The order of 2 forms of C₃H₃NS, by two-sided energy bounds

A. Thiazole, C₃H₃NS, is the planar ring S–CH–N–CH–CH, numbered 1 to 5 in that order. The ring atoms lie on a circle in the yz plane, with z pointing from its centre to S1 and numbers increasing from +z towards +y, and outside bonds are radial. It has S1–C2 = 1.73, C2–N3 = 1.31, N3–C4 = 1.35, C4–C5 = 1.39, C5–S1 = 1.71 and C–H = 1.09 Å. Its state is the lowest ¹A′ in Cs, from π₁² π₂² π₃².
B. Isothiazole, C₃H₃NS, is the planar ring S–N–CH–CH–CH, numbered 1 to 5 in that order. The ring atoms lie on a circle in the yz plane, with z pointing from its centre to S1 and numbers increasing from +z towards +y, and outside bonds are radial. It has S1–N2 = 1.67, N2–C3 = 1.32, C3–C4 = 1.43, C4–C5 = 1.38, C5–S1 = 1.72 and C–H = 1.09 Å. Its state is the lowest ¹A′ in Cs, from π₁² π₂² π₃².

At each geometry Ĥ is the Coulomb Hamiltonian of 6 π electrons (38 more are frozen) in 5 orbitals: the highest occupied π orbitals of restricted Hartree–Fock in cc-pVDZ, and the virtual combinations that complete the STO-3G π space by largest overlap. Its rounded integrals define a finite-basis problem, not the continuum one. Bound the energy differences, in mEh, from k Lanczos steps on each Hartree–Fock (HF) determinant. Bounds are rounded outwards. Widths are taken from the printed bounds; other table entries, intermediate steps and diagnostics use unrounded values.

As exceptions, Ritz differences, bounds on differences and percentages based on them come from bounds that are already rounded. The percentage after “at least” is rounded down.

Count each spectrum from its own HF energy (−567.303 Eh for A), so that the first Lanczos element is a₁ = 0. Later diagonal elements are a_k, and off-diagonal ones b_k. β is the second level rounded down, proved by an untimed Cholesky factorization of the whole matrix with its lowest state lifted. Percentages are the largest uncertified weights of excitations.
form | HF energy | states | second level | β | largest part of b₁² | b₁ | a₂ | b₂
A | 0 | 50 | 32% π₂ → π₄ | 247 | 15% π₃² → π₄² | 198.78 | 830.97 | 311.94
B | −2.51687 | 50 | 65% π₃ → π₄ | 236 | 20% π₁ π₂ → π₄ π₅ | 196.79 | 815.14 | 306.83

The lowest Ritz value U is an upper bound, and Temple's U − σ²/(β − U) a lower one. Lehmann's, the best from the same moments, is the lowest level after adding the diagonal element that makes β an eigenvalue. Take k = 2. For B, U = 815.14/2 − √(815.14²/4 + 196.79²) ≈ −45.02, with the residual σ = 306.83×45.02/√(196.79² + 45.02²) = 68.43, so Temple gives −45.02 − 68.43²/281.02 ≈ −61.7. Lehmann's extra element is 236 + 306.83²/(815.14 − 236 + 196.79²/236) = 362.7, which gives −59.5. For A, U = 830.97/2 − √(830.97²/4 + 198.78²) ≈ −45.10, with the residual σ = 311.94×45.10/√(198.78² + 45.10²) = 69.02, so Temple gives −45.10 − 69.02²/292.10 ≈ −61.5. Lehmann's extra element is 247 + 311.94²/(830.97 − 247 + 198.78²/247) = 377.8, which gives −59.2.

To enclose the difference between A and B (uncertified, 2.499), start from that of the HF energies, add a bound on the first one's correlation energy, and subtract the opposite bound on the second's. The correlation energies shown use Lehmann's bound:
k | ms | correlation, B | correlation, A | Ritz difference (no bound) | Temple | Lehmann | width/difference
1 | 0.2 | [−164.1, 0] | [−160.0, 0] | 2.5 | [−157.5, 166.7] | [−157.5, 166.7] | 130
2 | 0.3 | [−59.5, −45.0] | [−59.2, −45.1] | 2.4 | [−14.0, 19.2] | [−11.7, 17.0] | 11
3 | 0.4 | [−51.3, −48.9] | [−51.2, −49.0] | 2.42 | [−0.3, 5.6] | [0.2, 4.9] | 1.9
4 | 0.5 | [−50.12, −49.60] | [−50.07, −49.69] | 2.43 | [1.90, 3.16] | [2.04, 2.95] | 0.36
6 | 0.6 | [−49.848, −49.822] | [−49.860, −49.846] | 2.49 | [2.470, 2.537] | [2.478, 2.519] | 0.016
8 | 0.8 | [−49.837, −49.835] | [−49.855, −49.854] | 2.50 | [2.496, 2.501] | [2.496, 2.500] | 0.0016

Against the uncertified −49.836 and −49.854, the printed upper bounds at k = 4 are off by 0.236 and 0.164, which cancel to 0.072 in their difference. In the enclosure they add, along with Lehmann's 0.284 and 0.216, to 0.9 before its own rounding. The first row to prove that A lies above B is k = 3. Correlation within this space lowers the difference by at least 0.67%.

form | largest weights (uncertified) | correlation, k = 8 | above B | kJ/mol | CCSD(T), kJ/mol
A | 94% RHF and 1.5% π₃² → π₄² | [−49.855, −49.854] | [2.496, 2.500] | [6.55, 6.57] | 12.4
B | 93% RHF and 2.1% π₂² → π₄² | [−49.837, −49.835] | 0 | 0 | 0

The last column, uncertified, correlates the valence electrons in all of cc-pVDZ. It puts A 89% above the middle of its interval, an effect of the small space that the bounds do not cover.